Kambe's coupling scheme for a Heisenberg magnet on a graph of five sites and seven bonds

Site i has spin sᵢ and spin vector Sᵢ (ħ = 1). Find the lowest eigenvalue E₀, and the fields h at which the magnetization jumps when −hΣᵢ Sᵢᶻ is added, for
  (a) H = 5S₁·S₂ + 5S₁·S₃ + 2S₁·S₅ + 2S₂·S₃ + 2S₂·S₅ + 2S₃·S₅ + 2S₄·S₅, with all spins 1/2
  (b) H = S₁·S₂ + S₁·S₃ + 2S₁·S₅ − S₂·S₃ + 2S₂·S₅ + 2S₃·S₅ + 2S₄·S₅, with all spins 1/2
  (c) H = 6S₁·S₂ + 6S₁·S₃ + S₁·S₅ + 2S₂·S₃ + S₂·S₅ + S₃·S₅ + S₄·S₅, with spin 1 on sites 1, 2, 3 and 4; 1/2 on site 5
  (d) H = 2S₁·S₂ + 2S₁·S₃ + S₁·S₅ + S₂·S₃ + S₂·S₅ + S₃·S₅ + S₄·S₅, with all spins 3/2

(a) Let A = S₂ + S₃, B = S₁ + A, C = B + S₄, S = C + S₅. Then
  H = 2S₂·S₃ + 5S₁·A + 2C·S₅ = −(3/2)A² + (5/2)B² − C² + S² − 33/8.
These squares commute, a group of spin p has the square p(p + 1), and only the triangle rule ties their spins. For each spin of each group, keep the least sum of the terms within it, with the spins of its two parts that reach it:
  For A, spin 0 gives 0; 1 gives −3
  For B, spin 1/2 from (1/2, 1) gives −3 + 15/8 = −9/8; 3/2 from (1/2, 1) gives −3 + 75/8 = 51/8
  For C, spin 0 from (1/2, 1/2) gives −9/8; 1 from (1/2, 1/2) gives −9/8 − 2 = −25/8; 2 from (3/2, 1/2) gives 51/8 − 6 = 3/8
  For S, spin 1/2 from (1, 1/2) gives −25/8 + 3/4 = −19/8; 3/2 from (1, 1/2) gives −25/8 + 15/4 = 5/8; 5/2 from (2, 1/2) gives 3/8 + 35/4 = 73/8

So E₀ = −19/8 − 33/8 = −13/2, at total spin 1/2. Minimizing each square separately would give −21/2, 62% too low. The slopes of the lower convex hull of the last line are the fields: the magnetization jumps to 3/2 at h = 3 and to 5/2 at h = 17/2.

(b) With the same groups,
  H = −S₂·S₃ + S₁·A + 2C·S₅ = −A² + (1/2)B² − C² + S² − 3/8.
The least partial sums are
  For A, spin 0 gives 0; 1 gives −2
  For B, spin 1/2 from (1/2, 1) gives −2 + 3/8 = −13/8; 3/2 from (1/2, 1) gives −2 + 15/8 = −1/8
  For C, spin 0 from (1/2, 1/2) gives −13/8; 1 from (1/2, 1/2) gives −13/8 − 2 = −29/8; 2 from (3/2, 1/2) gives −1/8 − 6 = −49/8
  For S, spin 1/2 from (1, 1/2) gives −29/8 + 3/4 = −23/8; 3/2 from (2, 1/2) gives −49/8 + 15/4 = −19/8; 5/2 from (2, 1/2) gives −49/8 + 35/4 = 21/8

So E₀ = −23/8 − 3/8 = −13/4, at total spin 1/2. Minimizing each square separately would give −29/4, 123% too low. The magnetization jumps to 3/2 at h = 1/2 and to 5/2 at h = 5.

(c) With the same groups,
  H = 2S₂·S₃ + 6S₁·A + C·S₅ = −2A² + 3B² − (1/2)C² + (1/2)S² − 83/8.
The least partial sums are
  For A, spin 0 gives 0; 1 gives −4; 2 gives −12
  For B, spin 0 from (1, 1) gives −4; 1 from (1, 2) gives −12 + 6 = −6; 2 from (1, 2) gives −12 + 18 = 6; 3 from (1, 2) gives −12 + 36 = 24
  For C, spin 0 from (1, 1) gives −6; 1 from (1, 1) gives −6 − 1 = −7; 2 from (1, 1) gives −6 − 3 = −9; 3 from (2, 1) gives 6 − 6 = 0; 4 from (3, 1) gives 24 − 10 = 14
  For S, spin 1/2 from (1, 1/2) gives −7 + 3/8 = −53/8; 3/2 from (2, 1/2) gives −9 + 15/8 = −57/8; 5/2 from (2, 1/2) gives −9 + 35/8 = −37/8; 7/2 from (3, 1/2) gives 63/8; 9/2 from (4, 1/2) gives 14 + 99/8 = 211/8

So E₀ = −57/8 − 83/8 = −35/2, at total spin 3/2. Minimizing each square separately would give −32, 83% too low. The magnetization jumps to 5/2 at h = 5/2, to 7/2 at h = 25/2 and to 9/2 at h = 37/2.

(d) With the same groups,
  H = S₂·S₃ + 2S₁·A + C·S₅ = −(1/2)A² + B² − (1/2)C² + (1/2)S² − 75/8.
The least partial sums are
  For A, spin 0 gives 0; 1 gives −1; 2 gives −3; 3 gives −6
  For B, spin 1/2 from (3/2, 2) gives −3 + 3/4 = −9/4; 3/2 from (3/2, 3) gives −6 + 15/4 = −9/4; 5/2 from (3/2, 3) gives −6 + 35/4 = 11/4; 7/2 from (3/2, 3) gives −6 + 63/4 = 39/4; 9/2 from (3/2, 3) gives −6 + 99/4 = 75/4
  For C, spin 0 from (3/2, 3/2) gives −9/4; 1 from (1/2, 3/2) gives −9/4 − 1 = −13/4; 2 from (1/2, 3/2) gives −9/4 − 3 = −21/4; 3 from (3/2, 3/2) gives −9/4 − 6 = −33/4; 4 from (5/2, 3/2) gives 11/4 − 10 = −29/4; 5 from (7/2, 3/2) gives 39/4 − 15 = −21/4; 6 from (9/2, 3/2) gives 75/4 − 21 = −9/4
  For S, spin 1/2 from (2, 3/2) gives −21/4 + 3/8 = −39/8; 3/2 from (3, 3/2) gives −33/4 + 15/8 = −51/8; 5/2 from (3, 3/2) gives −33/4 + 35/8 = −31/8; 7/2 from (3, 3/2) gives −33/4 + 63/8 = −3/8; 9/2 from (3, 3/2) gives −33/4 + 99/8 = 33/8; 11/2 from (4, 3/2) gives −29/4 + 143/8 = 85/8; 13/2 from (5, 3/2) gives −21/4 + 195/8 = 153/8; 15/2 from (6, 3/2) gives −9/4 + 255/8 = 237/8

So E₀ = −51/8 − 75/8 = −63/4, at total spin 3/2. Minimizing each square separately would give −141/4, 124% too low. The magnetization jumps to 5/2 at h = 5/2, to 7/2 at h = 7/2, to 9/2 at h = 9/2, to 11/2 at h = 13/2, to 13/2 at h = 17/2 and to 15/2 at h = 21/2.